Mean-field theory and entanglement in the XXZ model on an open chain of three sites

Each site has a spin ½ with Pauli matrices X, Y, Z, and a string is a product of these. Is the lowest energy of a product of single-site states also a lower bound on the lowest eigenvalue E₀?
  (a) H = 2X₁X₂ + 2Y₁Y₂ + 2X₂X₃ + 2Y₂Y₃ + 2Z₁Z₂ − Z₂Z₃
  (b) H = −2X₁X₂ − 2Y₁Y₂ − 4X₂X₃ − 4Y₂Y₃ − 2Z₁Z₂ + 3Z₂Z₃

Bounds are rounded outwards (lower ones down, upper ones up). Percentages come from the rounded numbers as printed.

(a) Such a product, with Bloch vectors (xᵢ, yᵢ, zᵢ), has the energy E = 2x₁x₂ + 2y₁y₂ + 2x₂x₃ + 2y₂y₃ + 2z₁z₂ − z₂z₃. Each vector has length at most 1, so with one Lagrange multiplier for each site,
  L = 2(x₁² + y₁² + z₁²) + 4(x₂² + y₂² + z₂²) + 2(x₃² + y₃² + z₃²) ≤ 8,
and completing the squares gives
  2E + L = 2(x₁ + x₂)² + 2(x₂ + x₃)² + 2(y₁ + y₂)² + 2(y₂ + y₃)² + 2(z₁ + z₂)² + (1/2)(2z₂ − z₃)² + (3/2)z₃².
So every product of single-site states, and every mixture of them, has E ≥ −4.

Now allow entanglement, and take the state (unnormalized, with Z = 1 on ↑):
  5|↑↓↓⟩ − 5|↓↑↓⟩ + 2|↓↓↑⟩ on sites 1, 2 and 3, with ⟨X₁X₂⟩ = ⟨Y₁Y₂⟩ = −25/27, ⟨Z₁Z₂⟩ = −23/27, ⟨X₂X₃⟩ = ⟨Y₂Y₃⟩ = −10/27, ⟨Z₂Z₃⟩ = −2/27
This gives ⟨H⟩ = 2·(−25/27) + 2·(−25/27) + 2·(−10/27) + 2·(−10/27) + 2·(−23/27) + 2/27 = −184/27 ≤ −6.8148. That is 70% deeper than the bound on products. So mean-field theory gives no lower bound, and every ground state is entangled.

On any set of mutually anticommuting strings P, Σ⟨P⟩² ≤ 1, because the operator Σ⟨P⟩P has the mean Σ⟨P⟩² and squares to that same number. These inequalities can be added with weights. The weighted sets
  5 × {Y₁Y₂, X₂X₃}
  1 × {X₂X₃, Z₁Z₂}
  3 × {X₁X₂, Z₂Z₃}
  2 × {X₁X₂, Y₂Y₃}
  4 × {Y₂Y₃, Z₁Z₂}
add up to 5⟨X₁X₂⟩² + 5⟨Y₁Y₂⟩² + 6⟨X₂X₃⟩² + 6⟨Y₂Y₃⟩² + 5⟨Z₁Z₂⟩² + 3⟨Z₂Z₃⟩² ≤ 15. By Cauchy–Schwarz, with each squared coupling divided by its coefficient in that sum,
  ⟨H⟩² ≤ 15·(4/5 + 4/5 + 4/6 + 4/6 + 4/5 + 1/3) = 61,
so all states have ⟨H⟩ ≥ −√61 ≥ −7.8103.

Hence −7.8103 ≤ E₀ ≤ −6.8148, a gap of 15% of the trial energy's depth below the spectrum's mean (at 0). Numerically (uncertified) E₀ ≈ −6.8190, so the lower bound has over 99% of the slack.

(b) Here E = −2x₁x₂ − 2y₁y₂ − 4x₂x₃ − 4y₂y₃ − 2z₁z₂ + 3z₂z₃. With
  L = 2(x₁² + y₁² + z₁²) + 6(x₂² + y₂² + z₂²) + 4(x₃² + y₃² + z₃²) ≤ 12,
we have
  2E + L = 2(x₁ − x₂)² + 4(x₂ − x₃)² + 2(y₁ − y₂)² + 4(y₂ − y₃)² + 2(z₁ − z₂)² + (1/4)(4z₂ + 3z₃)² + (7/4)z₃².
So every product of single-site states has E ≥ −6.

Now allow entanglement, and take the state:
  |↑↓↓⟩ + 4|↓↑↓⟩ + 5|↓↓↑⟩ on sites 1, 2 and 3, with ⟨X₁X₂⟩ = ⟨Y₁Y₂⟩ = ⟨Z₁Z₂⟩ = 4/21, ⟨X₂X₃⟩ = ⟨Y₂Y₃⟩ = 20/21, ⟨Z₂Z₃⟩ = −20/21
This gives ⟨H⟩ = −2·(4/21) − 2·(4/21) − 4·(20/21) − 4·(20/21) − 2·(4/21) + 3·(−20/21) = −244/21 ≤ −11.6190. That is 94% deeper than the bound on products, so the ground state is entangled.

The weighted sets
  6 × {Y₁Y₂, X₂X₃}
  1 × {X₂X₃, Z₁Z₂}
  5 × {X₁X₂, Z₂Z₃}
  1 × {X₁X₂, Y₂Y₃}
  6 × {Y₂Y₃, Z₁Z₂}
add up to 6⟨X₁X₂⟩² + 6⟨Y₁Y₂⟩² + 7⟨X₂X₃⟩² + 7⟨Y₂Y₃⟩² + 7⟨Z₁Z₂⟩² + 5⟨Z₂Z₃⟩² ≤ 19. By Cauchy–Schwarz,
  ⟨H⟩² ≤ 19·(4/6 + 4/6 + 16/7 + 16/7 + 4/7 + 9/5) = 16511/105,
so all states have ⟨H⟩ ≥ −12.5399.

Hence −12.5399 ≤ E₀ ≤ −11.6190, a gap of 7.9% of the trial energy's depth below the spectrum's mean (at 0). Numerically E₀ ≈ −11.6241, so the lower bound has over 99% of the slack.